Delsarte–Yudin and Cohn–Woo three-point bounds for 68 particles on the sphere S¹³ with the Yukawa repulsion exp(−2r)/r

N = 68 classical particles lie on the unit sphere in ℝ¹⁴, and r is the chord between two. The energy E sums exp(−2r)/r over all 2278 pairs, and E₀ is its minimum.

Bounds are rounded outwards (lower ones down, upper ones up). The percentages that pairs and triples leave or close come from the printed bounds.

Write exp(−2r)/r as f(t), with t = x·y = 1 − r²/2. The zonal polynomials of S¹³ are P₁ = t, P₂ = (14t² − 1)/13, P₃ = (16t³ − 3t)/13, P₄ = (96t⁴ − 32t² + 1)/65, … By the addition theorem, each structure factor S_k = 1 + (1/34) Σ_pairs P_k(t) is a sum of squares. For h = Σ c_k P_k,
E = 2312 c₀ − 34 h(1) + Σ_pairs (f − h) + 34 Σ_(k≥1) c_k S_k,
so E₀ ≥ 2312 c₀ − 34 h(1) if h ≤ f and c₁, c₂, … ≥ 0.

Where should h touch f? The uniform moments are ⟨t^j⟩ = 0, 1/14, 0, 3/224, … If S₁ to S_m vanished, a particle's 67 partners would have Σ t^j = 68⟨t^j⟩ − 1 = −1, 27/7, −1, −5/56, … up to j = m. Rule m, the Gauss or Radau quadrature for these sums, puts w partners at each root t of a polynomial. As f's derivatives are nonnegative, its Hermite interpolant there is an h ≤ f. Each has c_k ≥ 0, and proves E₀ ≥ 34 Σ w f. The last column is the rule's own 1 + Σ w P_(m+1)(t), which no real configuration can make negative. All entries are calculated from the unrounded t and w.
m | polynomial | t (w) | f(t) | lower bound | S_(m+1)
1 | 67t + 1 | −0.015 (67) | 0.04062 | 92.5 | −4.1
2 | (t + 1)(231t − 10) | −1 (3.74), 0.043 (63.26) | 0.009158, 0.04546 | 98.93 | −3.4
3 | 371t² + 91t − 20 | −0.385 (19.76), 0.140 (47.24) | 0.02153, 0.05534 | 103.350 | 0.80
At m = 4 the rule needs w = −1.6 at t = −1. Rule 3 has S₅ = 1.5, S₆ = 1.1, S₇ = 0.78, S₈ = 1.0, S₉ = 1.1, and nothing negative up to k = 16, so by duality those degrees add nothing.

For an explicit h of degree 3, round the nodes to −0.4, −0.4, 0.15, 0.15 (doubled where h is tangent). Calculated unrounded and shown to 6 decimals, f's divided differences are
order 0: 0.021037, 0.021037, 0.056529, 0.056529
order 1: 0.032658, 0.064531, 0.119965
order 2: 0.05795, 0.100789
order 3: 0.077888
h = 0.021037 + 0.032658(t + 0.4) + 0.05795(t + 0.4)² + 0.077888(t + 0.4)²(t − 0.15)
= 0.041503 + 0.082134t + 0.108578t² + 0.077888t³
= 0.049259 + 0.096738 P₁ + 0.100822 P₂ + 0.063284 P₃.
Here f − h = (t + 0.4)²(t − 0.15)² f⁽⁴⁾(ξ)/24 ≥ 0, h(1) = 0.310103 and E₀ ≥ 103.34.

Could real particles follow rule 3? Call its shells A, B. The polynomials ℓ_a = Σ ℓ_ak P_k that are 1 on shell a and 0 on the others are 0.2665 − 1.9042 P₁, 0.7335 + 1.9042 P₁. Sums of their products would be uniform averages, so a pair in shell c, at t, would carry 68 Σ ℓ_ak ℓ_bk P_k(t)/n_k − ℓ_a(1)δ_bc − ℓ_b(1)δ_ac triangles with the other sides a and b, where n_k = 1, 14 counts harmonics. The table uses the unrounded t and ℓ.
ab on c | Gram determinant | count
AA on A | 0.44 | 1.32
AB on A | 0.725 | 17.438
BB on A | 0.797 | 29.804
AA on B | 0.725 | 7.293
AB on B | 0.797 | 12.465
BB on B | 0.947 | 33.778
The counts aren't all integers. About one particle, each of its B partners would see others at azimuthal cosines −0.413 (×12.465), 0.123 (×33.778), so (from the unrounded values) their structure factors on S¹² would start 0, 0, 0.23, 0.98, 1.45, 0.98.

For three distinct particles x, y, z let u = x·y, v = x·z, p = y·z − uv and q = (1 − u²)(1 − v²). The zonal polynomials of the azimuths about x become Q₀ = 1, Q₁ = p, Q₂ = (13p² − q)/12, Q₃ = (5p³ − pq)/4, Q₄ = (85p⁴ − 30p²q + q²)/56, Q₅ = (323p⁵ − 170p³q + 15pq²)/168, … Averaged over triples, M_k[i, j] = 66⟨u^i v^j Q_k⟩ + ⟨u^(i+j) (1 − u²)^k⟩ is positive semidefinite, by the same addition theorem, and the Gram determinant requires q ≥ p². A semidefinite program adds this up to total degree D, and interval arithmetic verifies its bound.
D | moments | nearest shells t (w) with w > 0.06, uncertified | lower bound | seconds
6 | 22 | −0.39 (19.8), 0.14 (47.2) | no gain | 0.3
8 | 40 | −0.39 (19.8), 0.14 (47.2) | no gain | 0.4
10 | 66 | −0.39 (19.8), 0.14 (47.2) | no gain | 0.8
12 | 101 | −0.39 (19.8), 0.14 (47.2) | no gain | 1.9

The best of 794 numerical descents has, numerically, 3 kinds of site (32 + 32 + 4), with t from −0.749 to 0.239. Its verified energy gives 103.350 ≤ E₀ ≤ 103.584. Random positions average 116.77, so the correlation energy (the amount that the upper bound saves) is 13.19. Pairs alone leave 1.8% of the correlation energy. Triples close 0% of that at D = 6, 0% at D = 8, 0% at D = 10 and 0% at D = 12, leaving 1.8%.